Five spin-½ fermions on Haldane's sphere at 2l = 11 with Gaussian repulsion in graphene's n = 1 level, total spin 1/2

N = 5 spin-½ fermions share the 12 orbitals of one Landau level on a sphere, a finite shell with l = 11/2. That is one flux quantum below the value 2l = 3 N − 3 of Laughlin's ν = 1/3 state. With n_m the number of pairs of angular momentum 2l − m (spin triplets for odd m, singlets otherwise), and Haldane's pseudopotentials V_m as coefficients,
H = 0.298 n₀ + 0.179 n₁ + 0.105 n₂ + 0.058 n₃ + 0.031 n₄ + 0.016 n₅ + 0.008 n₆ + 0.004 n₇ + 0.002 n₈ + 0.001 n₉ + 0.001 n₁₀ + 0.001 n₁₁.
These are the rounded values for exp(−r²/2) in graphene's n = 1 level (equal parts of n = 0 and n = 1), with r the chord in magnetic lengths ℓ and radius √5. There is no neutralizing background. Bound the lowest energy E with total spin S = 1/2.

Bounds are rounded outwards (lower ones down, upper ones up), and the certificate's constant down. Gaps come from the printed numbers.

The 12 numbers n_m ≥ 0 sum to 10, of which S(S + 1)/2 + 3N(N − 2)/8 = 6 are triplets. Spread evenly over the pair states they give 0.937, the mean energy of all 8,580 states with S = S_z = 1/2. The best S = 1/2 vector in 783 occupation states (80 ms) gives E ≤ 0.414. Gaps to the upper bound are given as shares of the 0.523 gained below that mean.

Minimizing ⟨H⟩ over mean n_m, under conditions that every state obeys, bounds E from below. The rank-k density multipole has the square G_k = 5 + 2 Σ R_k(m) n_m ≥ 0, where the 6j symbol in R_k(m) = 12(−1)^m{11/2 11/2 11−m; 11/2 11/2 k} makes it a polynomial in x = (11 − m)(12 − m)/71.5 − 1: R₁ = x, R₂ = (429 x² + 6 x − 143)/280. The spin density gives G′_k = 15 + 2 (Σ_triplet − 3 Σ_singlet) R_k n_m ≥ 0.
With G₁ alone, the minimum 0.304 has n₃ ≈ 2.01, n₄ = 4 and n₅ ≈ 3.99, where R₁ ≈ 0.007, −0.217, −0.413 and G₁ = 0.
With G₁ and G₂ alone, the minimum 0.368 has n₃ ≈ 4.07, n₄ = 4, n₅ ≈ 0.466 and n₁₁ = 119/81, where R₂ ≈ −0.510, −0.443, −0.259, 1.000 and G₁ = G₂ = 0.
Each row gives the bound, and the multipole that its minimum violates most (relative to its constant term), both from unrounded n_m.
conditions | E ≥ | gap | worst multipole | time
G_k, k ≤ 1 | 0.304 | 21% | G₂ = −2.7 | <1 ms
G_k, k ≤ 2 | 0.368 | 8.8% | all ≥ 0 | <1 ms
all G_k, G′_k | 0.368 | 8.8% | all ≥ 0 | 6 ms
Onsager's choice, subtracting the potential's own multipole expansion, gives 0.330 (gap 16%).

A rounded certificate for the full linear program subtracts
0.065 G₁ + 0.024 G₂ + 0.001 (triplets − 6)
from H, leaving the constant −0.43900 and pair energies ≥ 0.08046. So E ≥ 10·0.08046 − 0.43900 ≥ 0.365. The best trial state's excess of 0.049 over that sits, by unrounded values, in G₂ (48%), n₂ (27%), n₈ (5%), n₆ (5%) and n₇ (4%), with the other 11% in smaller terms. The unrounded certificate, which isn't printed, proves the stronger 0.368.

For cubic O, O†O + OO† has no three-body part, so it constrains the n_m too. Its positivity for O = a†a†a† (T1: 28 blocks up to 4×4, 40 ms) leaves the bound as it is. Adding O = a†a†a (T2: 33 blocks up to 12×12, 0.1 s) gives 0.390 (gap 4.6%). In all, 0.390 ≤ E ≤ 0.414, with the lower bound from the run with T2, whose own certificate isn't printed.

The mean n_m for m ≤ 9 at each optimum, and the structure factor from all the unrounded n_m (uncertified):
m | x | spread evenly | linear program | + T1, T2 | best trial
0 | 0.85 | 1.18 | 0 | 0.00 | 0.0006
1 | 0.54 | 1.91 | 0 | 0.00 | 0.02
2 | 0.26 | 0.97 | 0 | 0.39 | 1.26
3 | 0.01 | 1.55 | 4.07 | 4.74 | 3.72
4 | −0.22 | 0.77 | 4.00 | 1.84 | 1.05
5 | −0.41 | 1.18 | 0.47 | 0.59 | 1.29
6 | −0.58 | 0.56 | 0 | 0.75 | 0.67
7 | −0.72 | 0.82 | 0 | 0.00 | 0.54
8 | −0.83 | 0.36 | 0 | 0.56 | 0.63
9 | −0.92 | 0.45 | 0 | 0.40 | 0.36
G_k/5 for k = 1, …, 11, linear program: 0, 0, 0.88, 2.66, 0.15, 0.79, 0.19, 1.77, 0.56, 1.63, 0.42.
+ T1, T2: 0.00, 0.10, 0.90, 2.07, 0.96, 0.56, 0.41, 0.77, 0.95, 1.17, 1.05.
Best trial: 0.004, 0.19, 0.95, 1.63, 1.21, 0.83, 0.68, 0.72, 0.84, 0.95, 1.08.

The same conditions, spin by spin:
S | E ≥ | E ≤
1/2 | 0.390 | 0.414
3/2 | 0.388 | 0.419
5/2 | 0.389 | 0.445
No spin is excluded for the ground state. A Zeeman term −B S_z forces S = 5/2 when B > 0.057.